BH⁵⁺ at a bond length of 0.5: bounding the mean of (2z² − x² − y²)/2 from both sides by a moment bootstrap

An electron moves around two fixed nuclei on the z axis: A, of charge 5, at z = −0.25, and B, of charge 1, at z = 0.25. The boron nucleus is A, not B. The electron's distances are a from A and b from B. E is the ground-state energy. In atomic units, without the constant Coulomb energy between A and B,
  H = −∇²/2 + V, with V = −5/a − 1/b.
Take it as known from a trial state that E ≤ −14.4994. The trial state's other means are not bounds, however. The task is to bound the mean of (2z² − x² − y²)/2 in the exact state, without a basis set.

Use the prolate spheroidal coordinates λ = 2(a + b) and μ = 2(a − b), and let p = λ² − μ², so that λ ≥ 1, −1 ≤ μ ≤ 1 and V = 16μ/p − 24λ/p. The lowest state is unique and has no nodes, so it is a function of λ and μ. With Δ = ∇²,
  |∇λ|² = 16(λ² − 1)/p, |∇μ|² = 16(1 − μ²)/p, ∇λ·∇μ = 0, Δλ = 32λ/p, Δμ = −32μ/p.
The quantity to bound is the mean of O = 1/32 − λ²/32 − μ²/32 + 3λ²μ²/32. In the trial state, which comes from a large variational calculation, this mean is about 0.055 (computed).

Let ψ be the lowest state, ⟨X⟩ the mean of X with weight |ψ|², and g = ∇ ln ψ. For any function f, ⟨f(H − E)⟩ = 0, which after integrating by parts reads
  ⟨f|g|²/2 + f(V − E) − Δf/4⟩ = 0.
For any vector field Y, integrating by parts gives
  ⟨Y·g + div Y/2⟩ = 0,
where div(h∇v) = ∇h·∇v + hΔv. Here Y and ∇f must stay bounded near the charges, have no jumps, and grow at most like a power, so that no boundary term is left. The bootstrap keeps a few of these identities, forgets that they come from a wave function, and allows any probability distribution of the configuration and of g that satisfies them. The bound is the most extreme mean of any allowed distribution. An identity that this distribution already satisfies can't improve it alone. One that it violates may not either, if other distributions tie with it. To prove a bound, add the identities with multipliers, so that f and Y become sums. Completing the square in g gives
  ⟨f(V − E) − Δf/4 + div Y/2 − |Y|²/(2f)⟩ ≤ 0, provided that f ≥ 0.
As f ≥ 0, this stays true with E raised to −14.4994. Call the function in these brackets U. Then if O + U ≥ C everywhere, ⟨O⟩ ≥ C, and if O − U ≤ C everywhere, ⟨O⟩ ≤ C. “Proved” means that this was verified rigorously for all configurations by Bernstein subdivision. Proved bounds are rounded outwards. Limits are for ε → 0⁺, and a vanishing probability can still add to a mean that is large there. The distributions are rounded, so they meet even the kept identities only to within about 3% of their terms.

Each round scans a list of 27 simple identities (26 for the upper bound) for single additions, taking each f with its matching Y. It also looks for groups, by adding all the identities up to some degree and, if they gain, dropping the least useful in turn. It sets aside additions that gain too little, are numerically doubtful, or would bring more than 6 new identities or 14 in all. Of the rest it keeps the one with the largest estimate of ln(old gap/new gap)/(n + 1), even if another has a better bound. Here n is the number of identities added, and the gap is to the trial state's mean of O. Any other additions shown are picked afterwards, and only if their bounds are worse and don't nearly tie. The tests on the distributions also come afterwards, and play no part in the choice.

First the lower bound. Start with (1) and (2):
  (1) f = 1: ⟨|g|²⟩/2 + 16⟨μ/p⟩ − 24⟨λ/p⟩ − E = 0.
  (2) Y = ∇λ: ⟨∇λ·g⟩ + 16⟨λ/p⟩ = 0.
No bound is found with these alone, so the search first adds (3) and (4):
  (3) f = λ³: ⟨λ³|g|²⟩/2 + 24⟨λ/p⟩ − 48⟨λ³/p⟩ − 24⟨λ⁴/p⟩ + 16⟨λ³μ/p⟩ − E⟨λ³⟩ = 0.
  (4) Y = λ³∇λ: ⟨λ³∇λ·g⟩ + 40⟨λ⁴/p⟩ − 24⟨λ²/p⟩ = 0.
With f = 0.0013λ³ − 0.0005 and Y = (0.003 + 0.0014λ³)∇λ, ⟨O⟩ ≥ −0.094 is proved.

Round 1. Some of the candidate identities:
  (5) Y = λ∇λ: ⟨λ∇λ·g⟩ + 24⟨λ²/p⟩ − 8⟨1/p⟩ = 0.
  (6) Y = μ∇λ: ⟨μ∇λ·g⟩ + 16⟨λμ/p⟩ = 0.
  (7) f = λ: ⟨λ|g|²⟩/2 − 8⟨λ/p⟩ − 24⟨λ²/p⟩ + 16⟨λμ/p⟩ − E⟨λ⟩ = 0.
  (8) Y = λμ²∇λ: ⟨λμ²∇λ·g⟩ + 24⟨λ²μ²/p⟩ − 8⟨μ²/p⟩ = 0.
  (9) Y = ∇μ: ⟨∇μ·g⟩ − 16⟨μ/p⟩ = 0.
Adding identities to those kept so far would give (computed):
  (5): ⟨O⟩ ≥ −0.079
  (6): ⟨O⟩ ≥ −0.082
  (5) and (7): ⟨O⟩ ≥ −0.073
  (8): ⟨O⟩ ≥ −0.042
  (9): ⟨O⟩ ≥ −0.068
Keep (8). With f = 0.0003 + 0.0013λ³ and Y = (−0.0014 + 0.0017λ³ + 0.006λμ²)∇λ, ⟨O⟩ ≥ −0.045 is proved.
The allowed distribution with the smallest ⟨O⟩ is about this one (computed), which no wave function has:
  probability 0.41 at λ = 2.47, μ = −0.06 (0.60 from A), with g = −1.22∇λ
  probability 0.35 at λ = 1, μ = −0.18 (between A and B, 0.21 from A), with g = −0.309∇λ
  probability 0.14 at λ = 1.19, μ = −1 (on the axis, 0.048 from A), with g = −3.45∇λ
  probability 0.1 at λ = 1.2, μ = −1 (on the axis, 0.050 from A), with g = −3.43∇λ

Round 2. Some of the candidate identities, tested on this distribution with E = −14.4994:
  (10) Y = μ²∇μ: ⟨μ²∇μ·g⟩ + 16⟨μ/p⟩ − 32⟨μ³/p⟩ = 0.
    Here the left side is 0 − 10.1 + 18.1 ≈ 8.0.
  (5) as above.
    Here the left side is −32.3 + 37.8 − 7.9 ≈ −2.4.
  (11) f = μ: ⟨μ|g|²⟩/2 + 8⟨μ/p⟩ − 24⟨λμ/p⟩ + 16⟨μ²/p⟩ − E⟨μ⟩ = 0.
    Here the left side is −23.0 − 5.1 + 18.0 + 9.2 − 4.8 ≈ −5.7.
  (6) as above.
    Here the left side is 13.6 − 12.0 ≈ 1.6.
  (9) as above.
    Here the left side is 0 + 10.1 ≈ 10.1.
  (12) Y = μ∇μ: ⟨μ∇μ·g⟩ + 8⟨1/p⟩ − 24⟨μ²/p⟩ = 0.
    Here the left side is 0 + 7.9 − 13.8 ≈ −5.9.
Adding identities to those kept so far would give (computed):
  (10): ⟨O⟩ ≥ −0.035
  (5): no gain (meaning under about 1% of what is left to gain)
  (6) and (11): ⟨O⟩ ≥ −0.040
  (9) and (12): ⟨O⟩ ≥ 0.018
  (9): ⟨O⟩ ≥ 0.000
  (12): ⟨O⟩ ≥ −0.037
Keep (9) and (12). With f = 0.0802 + 0.001123λ³ and Y = (0.0999 + 0.0015λ³ + 0.013λμ²)∇λ + (0.082 − 0.01μ)∇μ, ⟨O⟩ ≥ 0.016 is proved.
The allowed distribution with the smallest ⟨O⟩ is about this one (computed), which no wave function has:
  probability 0.5 at λ = 1.73, μ = −0.32 (0.35 from A), with g = −1.28∇λ − 0.991∇μ
  probability 0.26 at λ = 1.8, μ = −1 (on the axis, 0.20 from A), with g = −1.52∇λ − 1.06∇μ
  probability 0.17 at λ = 1, μ = −0.69 (between A and B, 0.078 from A), with g = −1.32∇λ − 1.09∇μ
  probability 0.07 at λ = 3.45, μ = −0.07 (0.85 from A), with g = −1.28∇λ − 0.655∇μ
  probability 0.11ε at λ = 1 + ε, μ = 1 (at B), with g = −1.41∇λ − 0.885∇μ

Round 3. Some of the candidate identities, tested on this distribution with E = −14.4994:
  (6) as above.
    Here the left side is 8.67 − 7.60 ≈ 1.07.
  (13) Y = μ³∇λ: ⟨μ³∇λ·g⟩ + 16⟨λμ³/p⟩ = 0.
    Here the left side is 6.55 − 4.33 ≈ 2.22.
  (14) f = μ³: ⟨μ³|g|²⟩/2 − 24⟨μ/p⟩ + 48⟨μ³/p⟩ − 24⟨λμ³/p⟩ + 16⟨μ⁴/p⟩ − E⟨μ³⟩ = 0.
    Here the left side is −5.52 + 8.18 − 8.32 + 6.49 + 3.94 − 4.82 ≈ −0.05.
  (15) Y = λμ∇μ: ⟨λμ∇μ·g⟩ + 8⟨λ/p⟩ − 24⟨λμ²/p⟩ = 0.
    Here the left side is 3.4 + 7.3 − 10.8 ≈ −0.1.
  (7) as above.
    Here the left side is 23.2 − 7.3 − 32.2 − 7.6 + 25.3 ≈ 1.4.
  (5) as above.
    Here the left side is −28.1 + 32.2 − 5.4 ≈ −1.3.
Adding identities to those kept so far would give (computed):
  (6): ⟨O⟩ ≥ 0.019
  (13) and (14): ⟨O⟩ ≥ 0.032
  (15): no gain
  (5) and (7): ⟨O⟩ ≥ 0.019
Keep (13) and (14). Leaving one of them out would give, for example (computed):
  (13) alone: ⟨O⟩ ≥ 0.021
  (14) alone: no gain
With f = 0.1753 + 0.000923λ³ + 0.008μ³ and Y = (0.222 + 0.0012λ³ + 0.016λμ² + 0.012μ³)∇λ + (0.189 − 0.02μ)∇μ, ⟨O⟩ ≥ 0.03 is proved.
The allowed distribution with the smallest ⟨O⟩ is about this one (computed), which no wave function has:
  probability 0.47 at λ = 1.71, μ = −0.03 (0.42 from A), with g = −1.27∇λ − 1.05∇μ
  probability 0.29 at λ = 1.14, μ = −0.77 (0.093 from A), with g = −1.32∇λ − 1.18∇μ
  probability 0.19 at λ = 2.07, μ = −1 (on the axis, 0.27 from A), with g = −1.45∇λ − 1.19∇μ
  probability 0.033 at λ = 1.7, μ = 1 (on the axis, 0.18 from B), with g = −1.42∇λ − 0.9∇μ
  probability 0.017 at λ = 4.8, μ = 0 (in the midplane), with g = −1.28∇λ − 0.681∇μ

Round 4. Some of the candidate identities, tested on this distribution with E = −14.4994:
  (16) Y = μ²∇λ: ⟨μ²∇λ·g⟩ + 16⟨λμ²/p⟩ = 0.
    Here the left side is −6.70 + 6.83 ≈ 0.13.
  (10) as above.
    Here the left side is −1.87 − 5.78 + 7.29 ≈ −0.36.
  (17) f = λμ: ⟨λμ|g|²⟩/2 + 16⟨λμ²/p⟩ − 24⟨λ²μ/p⟩ − E⟨λμ⟩ = 0.
    Here the left side is −9.1 + 6.8 + 14.9 − 8.9 ≈ 3.7.
  (18) Y = λμ∇λ: ⟨λμ∇λ·g⟩ + 24⟨λ²μ/p⟩ − 8⟨μ/p⟩ = 0.
    Here the left side is 10.5 − 14.9 + 2.9 ≈ −1.5.
  (11) as above.
    Here the left side is −5.6 − 2.9 + 11.0 + 5.1 − 5.7 ≈ 1.9.
  (6) as above.
    Here the left side is 5.85 − 7.34 ≈ −1.49.
  (19) f = λ²: ⟨λ²|g|²⟩/2 + 8⟨1/p⟩ − 24⟨λ²/p⟩ − 24⟨λ³/p⟩ + 16⟨λ²μ/p⟩ − E⟨λ²⟩ = 0.
    Here the left side is 40.7 + 5.2 − 31.6 − 50.2 − 10.0 + 44.3 ≈ −1.6.
  (20) Y = λ²∇λ: ⟨λ²∇λ·g⟩ + 32⟨λ³/p⟩ − 16⟨λ/p⟩ = 0.
    Here the left side is −50.5 + 67.0 − 14.3 ≈ 2.2.
  (15) as above.
    Here the left side is 2.9 + 7.2 − 10.2 ≈ −0.1.
Adding identities to those kept so far would give (computed):
  (6) and (11): ⟨O⟩ ≥ 0.0354
  (19) and (20): ⟨O⟩ ≥ 0.0333
  (10), (15), (16), (17) and (18): ⟨O⟩ ≥ 0.0436
  (6): ⟨O⟩ ≥ 0.0353
Keep (10), (15), (16), (17) and (18). Leaving one of them out would give, for example (computed):
  (10), (16), (17) and (18) alone: ⟨O⟩ ≥ 0.0386
  (10), (15), (16) and (17) alone: ⟨O⟩ ≥ 0.0396
With f = 0.2683 + 0.017λμ + 0.0008λ³ + 0.0084μ³ and Y = (0.3447 + 0.022λμ − 0.015μ² + 0.001λ³ + 0.0214λμ² + 0.022μ³)∇λ + (0.3 − 0.063μ + 0.035λμ − 0.012μ²)∇μ, ⟨O⟩ ≥ 0.043 is proved.

Now the upper bound. Start with (1) and (2).
No bound is found with these alone, so the search first adds (3) and (4).
With f = 0.002λ³ − 0.0017 and Y = (0.002 + 0.002λ³)∇λ, ⟨O⟩ ≤ 0.41 is proved.

Round 1. Some of the candidate identities:
  (21) Y = λ∇μ: ⟨λ∇μ·g⟩ − 16⟨λμ/p⟩ = 0.
Adding identities to those kept so far would give (computed):
  (21): ⟨O⟩ ≤ 0.36
  (5) and (7): ⟨O⟩ ≤ 0.33
  (15): ⟨O⟩ ≤ 0.24
  (9): ⟨O⟩ ≤ 0.39
Keep (15). With f = 0.0127 + 0.0021λ³ and Y = (0.02 + 0.002λ³)∇λ − 0.027λμ∇μ, ⟨O⟩ ≤ 0.241 is proved.
The allowed distribution with the largest ⟨O⟩ is about this one (computed), which no wave function has:
  probability 0.5 at λ = 1.17, μ = −0.67 (0.13 from A), with g = −1.44∇λ − 1.32∇μ
  probability 0.5 at λ = 2.67, μ = −1 (on the axis, 0.42 from A), with g = −1.1∇λ − 1.37∇μ

Round 2. Some of the candidate identities, tested on this distribution with E = −14.4994:
  (22) f = λμ²: ⟨λμ²|g|²⟩/2 − 8⟨λ/p⟩ + 16⟨λμ²/p⟩ − 24⟨λ²μ²/p⟩ + 16⟨λμ³/p⟩ − E⟨λμ²⟩ = 0.
    Here the left side is 16.9 − 6.8 + 8.1 − 22.0 − 6.5 + 23.2 ≈ 12.9.
  (8) as above.
    Here the left side is −25.9 + 22.0 − 2.6 ≈ −6.5.
  (11) as above.
    Here the left side is −9.9 − 3.6 + 15.5 + 5.2 − 12.1 ≈ −4.9.
  (6) as above.
    Here the left side is 11.9 − 10.3 ≈ 1.6.
  (7) as above.
    Here the left side is 21.7 − 6.8 − 31.8 − 10.3 + 27.8 ≈ 0.6.
  (5) as above.
    Here the left side is −28.9 + 31.8 − 5.0 ≈ −2.1.
Adding identities to those kept so far would give (computed):
  (8) and (22): ⟨O⟩ ≤ 0.141
  (8): ⟨O⟩ ≤ 0.189
  (6) and (11): ⟨O⟩ ≤ 0.200
  (5) and (7): ⟨O⟩ ≤ 0.216
Keep (8) and (22). With f = 0.003 + 0.0014λ³ + 0.0085λμ² and Y = (0.013 + 0.0018λ³ + 0.0005λμ²)∇λ − 0.015λμ∇μ, ⟨O⟩ ≤ 0.143 is proved.
The allowed distribution with the largest ⟨O⟩ is about this one (computed), which no wave function has:
  probability 0.699 at λ = 1.32, μ = −0.49 (0.21 from A), with g = −1.94∇λ − 1.09∇μ
  probability 0.29 at λ = 2.44, μ = −1 (on the axis, 0.36 from A), with g = −0.916∇λ − 0.83∇μ
  probability 0.011 at λ = 6, μ = −1 (on the axis, 1.3 from A), with g = −1.14∇λ − 0.25∇μ
  probability 0.38ε at λ = 1, μ = ε − 1 (at A), with g = −1.19∇λ − 1.16∇μ

Round 3. Some of the candidate identities, tested on this distribution with E = −14.4994:
  (12) as above.
    Here the left side is 3.02 + 5.71 − 8.65 ≈ 0.08.
  (9) as above.
    Here the left side is −6.17 + 7.63 ≈ 1.46.
  (5) as above.
    Here the left side is −25.7 + 32.7 − 5.7 ≈ 1.3.
  (19) as above.
    Here the left side is 39.7 + 5.7 − 32.7 − 52.3 − 15.2 + 48.4 ≈ −6.4.
  (20) as above.
    Here the left side is −51.2 + 69.7 − 15.2 ≈ 3.3.
  (11) as above.
    Here the left side is −8.8 − 3.8 + 15.3 + 5.8 − 9.3 ≈ −0.8.
  (6) as above.
    Here the left side is 9.7 − 10.2 ≈ −0.5.
Adding identities to those kept so far would give (computed):
  (12): no gain
  (5), (9) and (12): ⟨O⟩ ≤ 0.092
  (19) and (20): ⟨O⟩ ≤ 0.133
  (6) and (11): ⟨O⟩ ≤ 0.135
Keep (5), (9) and (12). Leaving one of them out would give, for example (computed):
  (9) and (12) alone: ⟨O⟩ ≤ 0.118
  (5) and (9) alone: ⟨O⟩ ≤ 0.102
With f = 0.0881 + 0.00117λ³ + 0.01λμ² and Y = (0.1147 + 0.012λ + 0.0013λ³ − 0.006λμ²)∇λ + (0.1 − 0.02μ − 0.0044λμ)∇μ, ⟨O⟩ ≤ 0.094 is proved.
The allowed distribution with the largest ⟨O⟩ is about this one (computed), which no wave function has:
  probability 0.59 at λ = 1.71, μ = −0.42 (0.32 from A), with g = −1.44∇λ − 1.15∇μ
  probability 0.17 at λ = 1.4, μ = −1 (on the axis, 0.10 from A), with g = −1.2∇λ − 1.2∇μ
  probability 0.14 at λ = 1, μ = −0.6 (between A and B, 0.10 from A), with g = −1.36∇λ − 1.23∇μ
  probability 0.1 at λ = 3.46, μ = −1 (on the axis, 0.62 from A), with g = −1.11∇λ − 0.79∇μ
  probability 0.077ε at λ = 1 + ε, μ = 1 (at B), with g = −1.23∇λ − 0.762∇μ

Round 4. Some of the candidate identities, tested on this distribution with E = −14.4994:
  (6) as above.
    Here the left side is 9.04 − 8.42 ≈ 0.62.
  (14) as above.
    Here the left side is −4.0 + 8.9 − 10.1 + 7.6 + 4.2 − 5.0 ≈ 1.6.
  (18) as above.
    Here the left side is 17.6 − 19.5 + 3.0 ≈ 1.1.
  (13) as above.
    Here the left side is 5.75 − 5.05 ≈ 0.70.
Adding identities to those kept so far would give (computed):
  (6): ⟨O⟩ ≤ 0.089
  (18): ⟨O⟩ ≤ 0.090
  (13) and (14): ⟨O⟩ ≤ 0.075
Keep (13) and (14). Leaving one of them out would give, for example (computed):
  (14) alone: ⟨O⟩ ≤ 0.085
  (13) alone: ⟨O⟩ ≤ 0.087
With f = 0.22447 + 0.001823λ³ + 0.0126λμ² + 0.009μ³ and Y = (0.2889 + 0.017λ + 0.0022λ³ − 0.001λμ² + 0.02μ³)∇λ + (0.26 − 0.045μ + 0.005λμ)∇μ, ⟨O⟩ ≤ 0.077 is proved.

Together, 0.043 ≤ ⟨O⟩ ≤ 0.077.